Casimir bounds for a Heisenberg magnet on a graph of eleven sites and 15 bonds

Site i has spin sᵢ and spin vector Sᵢ (ħ = 1). Enclose the lowest eigenvalue E₀ of
  (a) H = S₁·S₂ + S₁·S₃ − S₂·S₄ + 2S₃·S₄ + S₃·S₅ + S₄·S₆ + 2S₄·S₇ + 2S₅·S₇ − S₅·S₈ + S₆·S₉ + S₇·S₉ + S₇·S₁₀ + 2S₈·S₁₀ + S₉·S₁₁ + 2S₁₀·S₁₁, with all spins 1
  (b) H = S₁·S₂ + S₁·S₃ + S₂·S₄ + S₃·S₄ + S₃·S₅ + S₄·S₆ + S₄·S₇ + S₅·S₇ + S₅·S₈ + S₆·S₉ + S₇·S₉ + S₇·S₁₀ + S₈·S₁₀ + S₉·S₁₁ + S₁₀·S₁₁, with all spins 1/2
  (c) H = S₁·S₂ + S₁·S₃ + S₂·S₄ + S₃·S₄ + S₃·S₅ + S₄·S₆ + S₄·S₇ + S₅·S₇ + S₅·S₈ + S₆·S₉ + S₇·S₉ + S₇·S₁₀ + S₈·S₁₀ + S₉·S₁₁ + S₁₀·S₁₁, with spin 1/2 on sites 1, 3, 5 and 10; 5/2 on sites 2, 4, 6, 7, 8, 9 and 11

Bounds are rounded outwards (lower ones down, upper ones up). Percentages come from the rounded numbers as printed.

(a) Giving each term its own lowest eigenvalue, E₀ ≥ −38. Larger blocks can do better, and the addition of angular momenta solves some of them.

If the spins of two groups of sites add up to p ≥ q, the scalar product of their spin vectors is at least −q(p + 1). Allowing stars (a site with some of its neighbours), write H as the sum of the left sides in
  −S₂·S₄ ≥ −1
  −S₅·S₈ ≥ −1
  S₁·S₂ ≥ −1·2 = −2
  S₅·S₇ ≥ −2
  S₃·(S₁ + S₄ + S₅) ≥ −1·4 = −4
  S₄·(S₃ + S₆ + S₇) ≥ −4
  S₇·(S₄ + S₅ + S₉ + S₁₀) ≥ −1·5 = −5
  S₉·(S₆ + S₁₁) ≥ −1·3 = −3
  2S₁₀·(S₈ + S₁₁) ≥ −2·1·3 = −6
The shared terms add up: 1 + 1 = 2 for S₅·S₇, S₃·S₄, S₄·S₇. So E₀ ≥ −28. Allowing bipartite blocks (two groups with every bond between them) gains nothing.

For an upper bound, take the state with
  S₃ + S₆ + S₇ (spin 3) and S₄ + S₅ + S₉ (spin 3) coupled to spin 0, with scalar product −12
  S₈ + S₁₁ (spin 2) and S₁₀ coupled to spin 1 up, with scalar product −3 and ⟨S₈ᶻ⟩ = ⟨S₁₁ᶻ⟩ = 3/4, ⟨S₁₀ᶻ⟩ = −1/2
  the singlet S₁·S₂ = −2
In a group of sites at its largest spin p, Sᵢ acts as sᵢ/p times the group's spin, and an inner bond gives sᵢsⱼ. The moments follow from a rule: if spins p and q are coupled to total spin S with Sᶻ = S, the first has the mean z component [S(S+1) + p(p+1) − q(q+1)]/(2S + 2). A bond between separate factors of the state gives ⟨Sᵢᶻ⟩⟨Sⱼᶻ⟩. This gives ⟨H⟩ = −2 + 2·(−4/3) − 4/3 − 4/3 + 2·(−4/3) + 2·(−4/3) − 4/3 − 4/3 + 2·(−3/2) + 2·(−3/2) = −64/3 ≤ −21.3333.

Hence −28 ≤ E₀ ≤ −21.3333, a gap of 31% of the trial energy's depth below the spectrum's mean (at 0).

(b) Term by term, E₀ ≥ −45/4.

Allowing stars, write H as the sum of the left sides in
  S₁·(S₂ + S₃) ≥ −(1/2)·2 = −1
  S₄·(S₂ + S₃ + S₆ + S₇) ≥ −(1/2)·3 = −3/2
  S₅·(S₃ + S₇ + S₈) ≥ −(1/2)·(5/2) = −5/4
  S₉·(S₆ + S₇ + S₁₁) ≥ −5/4
  S₁₀·(S₇ + S₈ + S₁₁) ≥ −5/4
So E₀ ≥ −25/4 = −6.25. Allowing bipartite blocks gains nothing.

For an upper bound, take the state with
  S₂ + S₃ (spin 1) and S₁ + S₄ (spin 1) coupled to spin 0, with scalar product −2
  S₆ + S₁₁ (spin 1) and S₉ coupled to spin 1/2 up, with scalar product −1 and ⟨S₆ᶻ⟩ = ⟨S₁₁ᶻ⟩ = 1/3, ⟨S₉ᶻ⟩ = −1/6
  S₇ + S₈ (spin 1) and S₅ + S₁₀ (spin 1) coupled to spin 0, with scalar product −2
This gives ⟨H⟩ = −1/2 − 1/2 − 1/2 − 1/2 − 1/2 − 1/2 − 1/2 − 1/2 − 1/2 − 1/2 = −5.

Hence −6.25 ≤ E₀ ≤ −5, a gap of 25% of the trial energy's depth below the spectrum's mean (at 0). Numerically (uncertified) E₀ ≈ −5.8781, so the upper bound has 70% of the slack.

(c) Term by term, E₀ ≥ −265/4.

Allowing stars, write H as the sum of the left sides in
  S₁·(S₂ + S₃) ≥ −(1/2)·4 = −2
  S₄·(S₂ + S₃ + S₆ + S₇) ≥ −(5/2)·9 = −45/2
  S₅·(S₃ + S₇ + S₈) ≥ −(1/2)·(13/2) = −13/4
  S₉·(S₆ + S₇ + S₁₁) ≥ −(5/2)·(17/2) = −85/4
  S₁₀·(S₇ + S₈ + S₁₁) ≥ −(1/2)·(17/2) = −17/4
So E₀ ≥ −213/4 = −53.25. Allowing bipartite blocks gains nothing.

For an upper bound, take the state with
  S₂ + S₆ + S₇ + S₁₁ (spin 10) and S₄ + S₉ (spin 5) coupled to spin 5 down, with scalar product −55 and ⟨S₂ᶻ⟩ = ⟨S₆ᶻ⟩ = ⟨S₇ᶻ⟩ = ⟨S₁₁ᶻ⟩ = −55/24, ⟨S₄ᶻ⟩ = ⟨S₉ᶻ⟩ = 25/12
  S₁ᶻ = S₁₀ᶻ = S₅ᶻ = 1/2, S₃ᶻ = −1/2, S₈ᶻ = −5/2
This gives ⟨H⟩ = (1/2)·(−55/24) + (1/2)·(−1/2) − 55/8 + (−1/2)·(25/12) + (−1/2)·(1/2) − 55/8 − 55/8 + (1/2)·(−55/24) + (1/2)·(−5/2) − 55/8 − 55/8 + (−55/24)·(1/2) + (−5/2)·(1/2) − 55/8 + (1/2)·(−55/24) = −399/8 = −49.875.

Hence −53.25 ≤ E₀ ≤ −49.875, a gap of 6.8% of the trial energy's depth below the spectrum's mean (at 0).